Three proposed lower bounds for three attracting masses, 1, 2 and 7

In the 3D continuum (ħ = 1), three particles with masses 1, 2 and 7 have
H = p₁²/2 + p₂²/4 + p₃²/14 − 2/r₁₂ − 3/r₁₃ − 2/r₂₃.
E is the bottom of the spectrum at zero total momentum.
Test these claims.
(a) With reduced masses 2/3, 7/8 and 14/9, no pair can lie below its own ground state, so E ≥ −4/3 − 63/16 − 28/9.
(b) Pair 13 has at least −63/16, and particle 2, with reduced mass 1.6, is bound best when the pair is one point, so E ≥ −63/16 − 1.6·4²/2.
(c) The local energy of exp(−4r₁₂/3 − 21r₁₃/8 − 28r₂₃/9) is −1207/144 − (7/2)·cos θ₁ − (56/27)·cos θ₂ − (7/6)·cos θ₃, with θᵢ the angle at i. A triangle's cosines sum to at most 3/2, at 60°, so E ≥ −1207/144 − (7/2 + 56/27 + 7/6)/2.

Final and intermediate bounds are rounded outwards (lower ones down, upper ones up) unless marked otherwise, with their coefficients rounded in the safe direction. Gaps come from the printed bounds.

1. A trial state. Any state's mean energy bounds E from above. Put r₁₂ = x + y, r₁₃ = x + z, r₂₃ = y + z, with volume r₁₂r₁₃r₂₃ dx dy dz. For the weight exp(−αx − βy − γz), let Π = αβγ. In units of 1/Π³, the overlap (the integral of 1) is 2(α + β + γ)(αβ + αγ + βγ) − 4Π, and the integral of 1/r₁₂ is 2α²β² + (α + β + γ)Π. By parts, ψ = e^(−F) has ⟨p²⟩ = ⟨∇²F⟩/2. Take ψ = exp(−r₁₂ − 2r₁₃ − 5r₂₃/2).
ψ² has (α, β, γ) = (6, 7, 9), Π = 378 and overlap 2·22·159 − 4·378 = 5484. 1/r₁₂ gives 2·42² + 8316 = 11844, 1/r₁₃ gives 2·54² + 8316 = 14148 and 1/r₂₃ gives 2·63² + 8316 = 16254.
Then p₁² gives 11844 + 2·14148 = 40140, p₂² gives 11844 + (5/2)·16254 = 52479 and p₃² gives 2·14148 + (5/2)·16254 = 68931. The kinetic energy is (1/2)·40140 + (1/4)·52479 + (1/14)·68931 = 1067175/28 and the net attraction is 2·11844 + 3·14148 + 2·16254 = 98640.
Multiplying the exponents by λ gives ⟨H⟩ ≤ 6.9500λ² − 17.986λ. At λ ≈ 1.294, E ≤ −17.986²/(4·6.9500) ≤ −11.63.

2. A bound that holds. Each of these momenta is conjugate to its pair's separation, and is squared using p₁ + p₂ + p₃ = 0:
k₁₂ = 0.6p₁ − 0.4p₂, k₁₂² = 0.6p₁² + 0.4p₂² − 0.24p₃²
k₁₃ = 0.8p₁ − p₃/5, k₁₃² = 0.8p₁² − 0.16p₂² + p₃²/5
k₂₃ = 3p₂/4 − p₃/4, k₂₃² = −3p₁²/16 + 3p₂²/4 + p₃²/4
The kinetic energy is at least 0.329k₁₂² + 0.437k₁₃² + 0.251k₂₃², term by term:
p₁²: 0.6·0.329 + 0.8·0.437 − (3/16)·0.251 ≤ 1/2
p₂²: 0.4·0.329 − 0.16·0.437 + (3/4)·0.251 ≤ 1/4
p₃²: −0.24·0.329 + 0.2·0.437 + (1/4)·0.251 ≤ 1/14
As ak² − g/r ≥ −g²/(4a), E ≥ −(4/0.329 + 9/0.437 + 4/0.251)/4 ≥ −12.18.

3. The claims.
(a) comes to −8.39 (rounded down), and is false: the trial state lies at least 3.24 below it. At zero total momentum the pairs' kinetic energies add up to the total only with the weights (mᵢ + mⱼ)/10, which are 3/10, 4/5 and 9/10.
(b) comes to −16.74 (rounded down), and is sound. In Jacobi coordinates the kinetic energy has no cross term, and at fixed r₁₃ the outer part can be shared as 2 : 2 between two atoms.
(c) comes to about −11.75, which the bounds here don't decide. The argument fails. With unequal weights the equilateral triangle isn't the worst: the cosine terms reach 7/2 + 56/27 − 7/6 ≈ 4.407, not 3.370.

Result: −12.18 ≤ E ≤ −11.63. Relative to the trial state's total binding, 11.63, the gaps are 4.7% (shared kinetic energy) and 43.9% (claim (b)).